The best shape of cluster for the spinless t–V model on the square-kagome lattice at n = 2/3

Spinless fermions move on an infinite two-dimensional lattice with sites A, B, C, D, E and F in each cell. Each cell's bonds, with the far end's cell offset in brackets, are of two types:
  α: A–B, A–C, B–D, C–D
  β: A–E, A–F, B–E, C–F, E–C(1,0), E–D(1,0), F–B(0,1), F–D(0,1)
Each site has four bonds.

  H = Σ_bonds [−t T_ij + V n_i n_j],

with T_ij = c†_i c_j + h.c. and n_i = c†_i c_i. Here t = 1 and V = 6. There are n = 2/3 fermions per site, or 4 per cell, and e is the ground-state energy per site.

Which of these clusters of six sites gives the highest lower bound on e? Sites are named by position, so B10 is site B of cell (1,0).
  (a) A00 E00 A10 C10 E10 C20
  (b) A00 B00 F00 A01 B01 F01
  (c) A00 B00 E00 F00 B01 C10
  (d) A00 B00 D00 F00 B01 D01
  (e) A01 E01 F10 C11 D11 F11
  (f) A00 B00 C00 D00 E00 C10
  (g) E01 F10 A11 B11 D11 E11
  (h) E00 A10 B10 C10 D10 E10
  (i) A00 B00 C00 D00 E00 F00

Bounds are rounded outwards (lower ones down, upper ones up). Gaps come from the printed numbers.

Averaging a ground state over the lattice's symmetries keeps its energy and gives equivalent terms equal means. The equivalent sites are A ~ B ~ C ~ D and E ~ F. So if a cluster operator h has the same total coefficient, for each type of term, as one cell of H − μ Σ n_i, then 6e − 4μ = ⟨h⟩, which is at least the lowest level λ of h over all sectors of particle number. Each bound has its own best μ, and a cluster's means refer to a mixture of the lowest states of h with the right density. A cell has four α bonds and eight β bonds, so with the sites numbered as listed, equal weights are:
cluster | bonds | shape | weight of a bond (α, β) | of a site (A, E)
(a) | α 34, β 12 24 35 56 | path | 4, 2 | 1, 1
(b) | α 12 45, β 13 35 46 | path | 2, 8/3 | 1, 1
(c) | α 12, β 13 14 23 36 45 | triangle, three dangling sites | 4, 8/5 | 1, 1
(d) | α 12 23 56, β 14 45 46 | triangle, three dangling sites | 4/3, 8/3 | 4/5, 2
(e) | α 45, β 12 24 25 35 46 | triangle, three dangling sites | 4, 8/5 | 4/3, 2/3
(f) | α 12 13 24 34, β 15 25 56 | triangle, 4-ring, one dangling site | 1, 8/3 | 4/5, 2
(g) | α 34 45, β 15 24 25 36 46 | two triangles, one dangling site | 2, 8/5 | 4/3, 2/3
(h) | α 23 24 35 45, β 14 15 26 36 | two triangles, 4-ring | 1, 2 | 1, 1
(i) | α 12 13 24 34, β 15 16 25 36 | two triangles, 4-ring | 1, 2 | 1, 1

Upper bounds come from trial states. Uncorrelated sites, filled at random, have energy 16/3. A Hartree–Fock state in a doubled cell (densities that differ by up to 0.89 on equivalent sites) gives e ≤ 3.8183. Separate strips holding 11/12 of the bonds, in matrix-product states of bond dimension 20, give e ≤ 3.8285. A gap is the distance from a lower bound to 3.8183, relative to the energy 16/3 − 3.8183 ≈ 1.5150 gained over the uncorrelated sites.

Each bound is at its best μ. N lists the particle numbers in one optimal mixture, with uncertified probabilities.
cluster | equal weights | optimized weights | gap | N | seconds
(a) | 1.5685 | 2.9807 | 55% | 4 | 0.1
(b) | 1.5569 | 2.9807 | 55% | 4 | <0.1
(c) | 1.2317 | 3.3333 | 32% | 3 (0.137), 4 (0.726), 5 (0.137) | 0.1
(d) | 2.4031 | 3.3824 | 29% | 3 (0.12), 4 (0.88) | 0.1
(e) | 0.8387 | 3.3333 | 32% | 4 (0.50), 5 (0.50) | 0.1
(f) | 2.1405 | 3.4622 | 24% | 4 (0.942), 5 (0.054), others (0.004) | 0.2
(g) | 2.7516 | 3.6112 | 14% | 3 (0.21), 4 (0.79) | 0.1
(h) | 3.2383 | 3.3333 | 32% | 4 | <0.1
(i) | 2.7069 | 3.6047 | 14% | 3 (0.08), 4 (0.84), 5 (0.08) | <0.1

Cluster (g) is best after optimization, while with equal weights (h) is best. More bonds do not settle it: (h) has 8, against 7 in (g). Reweighting helps (e) most, by 2.4946.

The weights of (b), at μ = 23.97, round to
  h = −0.69 T_12 − 3.31 T_45 − 3.68 T_13 − 4 T_35 − 0.32 T_46 + 11.19 n_1 n_2 + 12.81 n_4 n_5 + 14.23 n_1 n_3 + 23.99 n_3 n_5 + 9.78 n_4 n_6 − 25.47 n_1 − 10.43 n_2 − 22.48 n_4 − 37.5 n_5 − 39 n_3 − 8.94 n_6.
With 0, 1, 2, … fermions the lowest levels are about 0.00, −43.00, −66.45, −77.65, −77.996, −77.34, −71.82. The proved minimum gives e ≥ [−77.9957 + 23.97 × 4]/6 ≥ 2.9807.

The weights of (i), at μ = 18.78, round to
  h = −3.95(T_12 + T_13)/2 − 0.05(T_24 + T_34)/2 − 6.46(T_15 + T_16)/2 − 1.54(T_25 + T_36)/2 + 24.02(n_1 n_2 + n_1 n_3)/2 − 0.02(n_2 n_4 + n_3 n_4)/2 + 30.59(n_1 n_5 + n_1 n_6)/2 + 17.41(n_2 n_5 + n_3 n_6)/2 − 45.33 n_1 − 29.8(n_2 + n_3)/2 + 0.01 n_4 − 37.56(n_5 + n_6)/2.
The levels are about 0.00, −46.36, −51.34, −53.490, −53.493, −53.492, −40.68. The proved minimum gives e ≥ [−53.4926 + 18.78 × 4]/6 ≥ 3.6045. A separate certificate, not shown, has less rounded coefficients, and its own minimum over all particle numbers gives 3.6047.

For (g), at μ = 18.92, h is the sum over rows of the coefficient times the average of the operators.
operators | equal share | mean at equal shares (uncertified) | optimized coefficient, rounded
T_ij on α bonds, total −4:
  T_34 | 1/2 | 0.17 | −1.44
  T_45 | 1/2 | 0.26 | −2.56
T_ij on β bonds, total −8:
  T_15 | 1/5 | 0.43 | −0.8
  T_24 | 1/5 | 0.17 | −3.58
  T_25 | 1/5 | 0.60 | −1.02
  T_36 | 1/5 | −0.05 | −0.65
  T_46 | 1/5 | 0.52 | −1.95
n_i n_j on α bonds, total 24:
  n_3 n_4 | 1/2 | 0.13 | 13.63
  n_4 n_5 | 1/2 | 0.05 | 10.37
n_i n_j on β bonds, total 48:
  n_1 n_5 | 1/5 | 0.52 | 3.41
  n_2 n_4 | 1/5 | 0.08 | 9.85
  n_2 n_5 | 1/5 | 0.36 | 11.85
  n_3 n_6 | 1/5 | 0.88 | 7.6
  n_4 n_6 | 1/5 | 0.03 | 15.29
n_i on A, B, C and D, total −75.68:
  n_3 | 1/3 | 0.99 | −14.74
  n_4 | 1/3 | 0.14 | −39.95
  n_5 | 1/3 | 0.68 | −20.99
n_i on E and F, total −37.84:
  n_1 | 1/3 | 0.83 | −3.47
  n_2 | 1/3 | 0.66 | −17.56
  n_6 | 1/3 | 0.89 | −16.81
The levels are about 0.00, −41.10, −51.76, −54.019, −54.011, −53.77, −41.52. The proved minimum gives e ≥ [−54.0194 + 18.92 × 4]/6 = 3.6101. A separate certificate with less rounded coefficients gives 3.6112. Equal weights let ⟨n_3⟩ exceed ⟨n_4⟩ by 0.85, and the optimum brings both to about 0.74.

The gap 0.2071 of (g) splits among the terms of H by the difference of their uncertified means:
term | coefficient per site | mean in the bound | in the best trial state | part of the gap
T_ij on α bonds | −2/3 | 0.0493 | 0.1192 | −0.047
T_ij on β bonds | −4/3 | 0.3979 | 0.1843 | 0.285
n_i n_j on α bonds | 4 | 0.5028 | 0.4906 | −0.049
n_i n_j on β bonds | 8 | 0.2705 | 0.2727 | 0.018

Two shapes can share H, each adding its own λ. Pairing (g) with (e) gives 3.6135, with (c) 3.6122, with (f) 3.6114 and with (d) 3.6114, and pairing it with (a), (b), (h) or (i) gains nothing at this precision.

Result: 3.6135 ≤ e ≤ 3.8183, a gap of 14%. The lower bound comes from pairing (g) with (e), by a separate certificate that is not shown.

With V tripled, the optimized bounds become (a) 11.0247, (b) 11.0247, (c) 11.3333, (d) 11.4553, (e) 11.3333, (f) 11.6912, (g) 11.8043, (h) 11.3333 and (i) 11.7992, so the lead is unchanged.